The magnetization curve of the spin-(½, 3/2, ½) Heisenberg chain of linked triangles

Each cell n ∈ ℤ has spins aₙ, bₙ and cₙ of lengths ½, 3/2 and ½ (ħ = 1), and

H = H₀ − h Sᶻ_total, with H₀ = Σₙ [aₙ·bₙ + bₙ·cₙ + aₙ·cₙ + 2 cₙ·aₙ₊₁].

Bound M, the ground state's Sᶻ per cell, for h ≥ 0.

Bounds on energies, M and h are rounded outwards (lower ones down, upper ones up). Widths come from the printed bounds.

Let e(h) be the ground-state energy per cell. At h = 3.2, the translates of

K = a₂·b₂ + b₂·c₂ + a₂·c₂ + c₁·a₂ + c₂·a₃ − 2.5 aᶻ₂ − 0.7 aᶻ₃ − 3.2 bᶻ₂ − 0.75 cᶻ₁ − 2.45 cᶻ₂

add up to H. The lowest sectors of K begin at −5.113 for total Sᶻ = ½ (15 states), −6.595 for 3/2 (11), −6.527 for 5/2 (5) and −5.75 for 7/2 (1). So e(3.2) ≥ −6.595.

Below, L ≤ e comes in the same way from clusters of up to eight spins, with the best added operator that cancels between translates. These are separate certificates, which are not printed, and L(3.2) = −6.5561 improves on the bound from K. A matrix-product state with ⟨H₀⟩ ≤ ε and magnetization m (both rounded safely) gives e ≤ U = ε − hm, rounded up. Reversing all spins shows that M ≥ 0 for h > 0. A ground state at h is a trial state at h′, so (h′ − h)M ≤ U(h) − L(h′), and the best h′ on each side gives the last column. A cluster certificate proves M = 2.5 for h > 4.501.

h | ε | m | U | L | proved M
0 | −2.7045 | 0 | −2.7045 | −2.725 | within ±0.30
0.4 | −2.6078 | 0.5 | −2.8078 | −2.824 | 0.20 to 0.74
0.8 | −2.3164 | 0.9519 | −3.0779 | −3.101 | 0.63 to 1.20
1.2 | −1.7512 | 1.5 | −3.5512 | −3.5576 | 1.12 to 1.51
1.6 | −1.7512 | 1.5 | −4.1512 | −4.1553 | 1.484 to 1.504
2 | −1.7512 | 1.5 | −4.7512 | −4.7549 | 1.492 to 1.505
2.4 | −1.7512 | 1.5 | −5.3512 | −5.3547 | 1.494 to 1.507
2.8 | −1.7512 | 1.5 | −5.9512 | −5.955 | 1.496 to 1.513
3.2 | −1.7512 | 1.5 | −6.5512 | −6.5561 | 1.49 to 1.68
3.6 | −0.8482 | 1.7626 | −7.1935 | −7.22 | 1.59 to 1.91
4 | −0.1092 | 1.9572 | −7.938 | −7.957 | 1.79 to 2.12
4.4 | 1.0582 | 2.2332 | −8.7678 | −8.784 | 2.02 to 2.46
4.8 | 2.25 | 2.5 | −9.75 | −9.75 | 2.5

The trial energy −1.7512 − 1.5h exceeds L(1.2) by at most 0.0064 and L(3.2) by at most 0.0049, so 1.5 − 0.0064/(h − 1.2) ≤ M ≤ 1.5 + 0.0049/(3.2 − h) in between. For 1.7 ≤ h ≤ 2.7, this keeps M within 1.487 to 1.510, where 3/2 is 3/5 of saturation. The trial state at h = 1.2 has, averaged over n, ⟨aᶻₙ⟩ = 0.030, ⟨bᶻₙ⟩ = 1.441, ⟨cᶻₙ⟩ = 0.030, ⟨aₙ·bₙ⟩ = −0.170, ⟨bₙ·cₙ⟩ = −0.170, ⟨aₙ·cₙ⟩ = −0.062 and ⟨cₙ·aₙ₊₁⟩ = −0.675.

At h = 2.4, the rows 1.6 and 3.2 give (−4.1553 + 5.3512)/0.8 ≤ M ≤ (−5.3512 + 6.5561)/0.8. That interval depends on the cluster (a run of sites in the order a₁, b₁, c₁, a₂, …) as follows.

best of up to three clusters of each length, by the sum of both L | L(1.6) | L(3.2) | M(2.4) | width, as a part of saturation | time
a₁…a₂ | −4.435 | −6.672 | 1.14 to 1.66 | 21% | 0.1 s
c₁…a₃ | −4.266 | −6.595 | 1.35 to 1.56 | 8.4% | 0.1 s
b₁…a₃ | −4.181 | −6.573 | 1.462 to 1.528 | 2.6% | 0.4 s
a₁…a₃ | −4.1564 | −6.558 | 1.493 to 1.509 | 0.64% | 1 s
first table (up to 8 spins) | −4.1553 | −6.5561 | 1.494 to 1.507 | 0.52% | 6 s

The rounded table can't prove an exactly flat plateau, but it limits how wide one can be. A state of magnetization M has ⟨H₀⟩ ≥ L + hM for every row of the first table. To be a ground state it must lie at or below every trial energy, which is possible only between the fields listed here for chosen values of M.

M | ⟨H₀⟩ ≥ | lowest h | highest h
1/2 | −2.624 | (−2.624 + 2.7045)/0.5 ≥ 0.16 | (−2.3164 + 2.624)/(0.9519 − 0.5) ≤ 0.69
3/2 | −1.7547 | (−1.7547 + 2.3164)/(1.5 − 0.9519) ≥ 1.02 | (−0.8482 + 1.7547)/(1.7626 − 1.5) ≤ 3.46